Sturmian bounds for H₉⁸⁺ as a piece of the square lattice

Nuclei 1–9, each of charge 1, are fixed in the xy plane at (0,2), (1,2), (2,0), (2,1), (2,2), (2,3), (2,4), (3,2) and (4,2), in units of 1.5. An electron in ℝ³, at distances r₁, …, r₉ from them, has H = −½Δ − 1/r₁ − … − 1/r₉ in atomic units. We enclose its ground energy E.

Bounds are rounded outwards (lower ones down, upper ones up), and the ratios Mv/v up for E's lower bound and down for its upper one. Gaps and percentages of −E come from the printed bounds.

The point group D₄h makes the sites within {1,3,7,9} and {2,4,6,8} equivalent. The table gives the distances Rᵢⱼ, the potential of the other charges Zⱼ, and ⟨H⟩ (rounded up) in each nucleus's own 1s orbital. Distances, overlaps and matrices are shown rounded, but used unrounded.
site | to 1,3,7,9 | to 2,4,6,8 | to 5 | Σ Zⱼ/Rᵢⱼ | 1s energy
1 | 4.24 (×2), 6 | 1.5, 3.35 (×2), 4.5 | 3 | 2.46 | −2.86
2 | 1.5, 3.35 (×2), 4.5 | 2.12 (×2), 3 | 1.5 | 3.43 | −3.71
5 | 3 (×4) | 1.5 (×4) | – | 4.00 | −4.15
Site 5 gives E ≤ −4.15, and merging all 9 units of charge gives E ≥ −40.5.

In the inner product of −½Δ + k²/2, k/rᵢ = Σₙ Pᵢₙ/n, where Pᵢₙ projects on the n² Sturmians of shell n about site i (hydrogen orbitals, all with exponent k). So H ≥ −k²/2 exactly when K = Σ ZᵢPᵢₙ/n is at most k (Birman–Schwinger). Past shell N, replacing 1/n by 1/(N+1) raises K and gives a lower bound on E, while replacing it by 0 gives an upper bound. As Σₙ Pᵢₙ = 1, either leaves a finite matrix.

For N = 1, K ≤ 4.5 + ½Σ ZᵢPᵢ₁, and that sum's nonzero eigenvalues are those of Mᵢⱼ = S(Rᵢⱼ)Zⱼ, with the overlap S(R) = (1+kR)e^(−kR). For a positive v, the top one lies between the least and greatest (Mv)ᵢ/vᵢ (Collatz–Wielandt). At k = 5.1, S(1.5) = 0.0041 and the rest are under 0.0005. With v = 1 the greatest ratio is 1.017. So K ≤ 4.5 + 1.017/2 ≤ 5.1, and E ≥ −13.005.
For the upper bound, K ≥ Σ ZᵢPᵢ₁. At k = 1.75, S(1.5) = 0.263, S(2.12) = 0.115, S(3) = 0.033, S(3.35) = 0.019, S(4.24) = 0.0050, S(4.5) = 0.0034 and the rest are under 0.0005. Here are M, with its columns summed over equivalent sites, and a v:
M | 1,3,7,9 | 2,4,6,8 | 5 | v | Mv/v
1 | 1.010 | 0.305 | 0.033 | 2 | 1.887
2 | 0.305 | 1.263 | 0.263 | 5 | 1.752
5 | 0.131 | 1.050 | 1 | 7 | 1.787
So K reaches 1.752 ≥ 1.75, and E ≤ −1.53125.

More shells, with k tuned, give these bounds in interval arithmetic. Only functions invariant under D₄h are needed, as the ground state is positive.
N | functions | tail 9/(N+1) | lower | upper | gap/(−E) | time
1 | 3 | 9/2 | −12.6 | −1.5 | 251% | 10 ms
2 | 8 | 3 | −6.92 | −2.32 | 104% | 10 ms
3 | 18 | 9/4 | −5.23 | −3.05 | 49% | 10 ms
4 | 32 | 9/5 | −4.72 | −3.57 | 26% | 10 ms
6 | 82 | 9/7 | −4.48 | −4.21 | 6.1% | 20 ms
8 | 166 | 1 | −4.442 | −4.395 | 1.1% | 40 ms
12 | 474 | 9/13 | −4.433 | −4.421 | 0.27% | 0.3 s
16 | 1028 | 9/17 | −4.4302 | −4.4255 | 0.11% | 1.5 s
20 | 1900 | 3/7 | −4.4294 | −4.4270 | 0.054% | 7.3 s
From N = 12 to 20 the gap falls like N^−3.2. The upper bound passes site 5's −4.15 by N = 6. An uncertified Ritz calculation in 387 Gaussians gives −4.4285.

A cut only misprices the weight beyond it. Here, uncertified, are the N = 20 trial state's weights ⟨Pᵢₙ⟩ in percent, the Gaussians' ⟨1/rᵢ⟩ = −∂E/∂Zᵢ, and the same derivative of the N = 2 lower bound.
site | n=1 | 2 | 3 | 4 | 5 | 6 | 7 | 8 | n>8 | ⟨1/rᵢ⟩ | at N=2
1 | 0.2 | 1.2 | 5.5 | 14.8 | 25.0 | 26.8 | 16.3 | 5.2 | 5.0 | 0.342 | 1.18
2 | 8.8 | 19.6 | 31.9 | 26.8 | 9.2 | 1.6 | 0.6 | 0.4 | 1.1 | 0.681 | 1.47
5 | 43.0 | 37.5 | 15.0 | 2.7 | 1.3 | <0.1 | 0.2 | 0.1 | 0.2 | 1.21 | 2.20
So ⟨−½Δ⟩ ≈ −4.428 + 4×0.342 + 4×0.681 + 1.21 ≈ 0.87. Cutting only some sites from 12 shells to 2 drops the lower bound from −4.433 to −5.788 for {1,3,7,9} (31% of −E), −4.829 for {2,4,6,8} (8.9%) and −4.444 for {5} (0.25%).

Taking one nucleus away, with the others fixed, releases its repulsion less the rise in E:
removed | N | new E | repulsion lost | net energy released
1 | 10 | [−4.106, −4.089] | [2.4565, 2.4566] | [2.116, 2.136]
2 | 10 | [−3.857, −3.837] | [3.4279, 3.4280] | [2.835, 2.858]
5 | 16 | [−3.4565, −3.4521] | 4 | [3.0227, 3.0295]
Losing nucleus 5 provably releases most among these.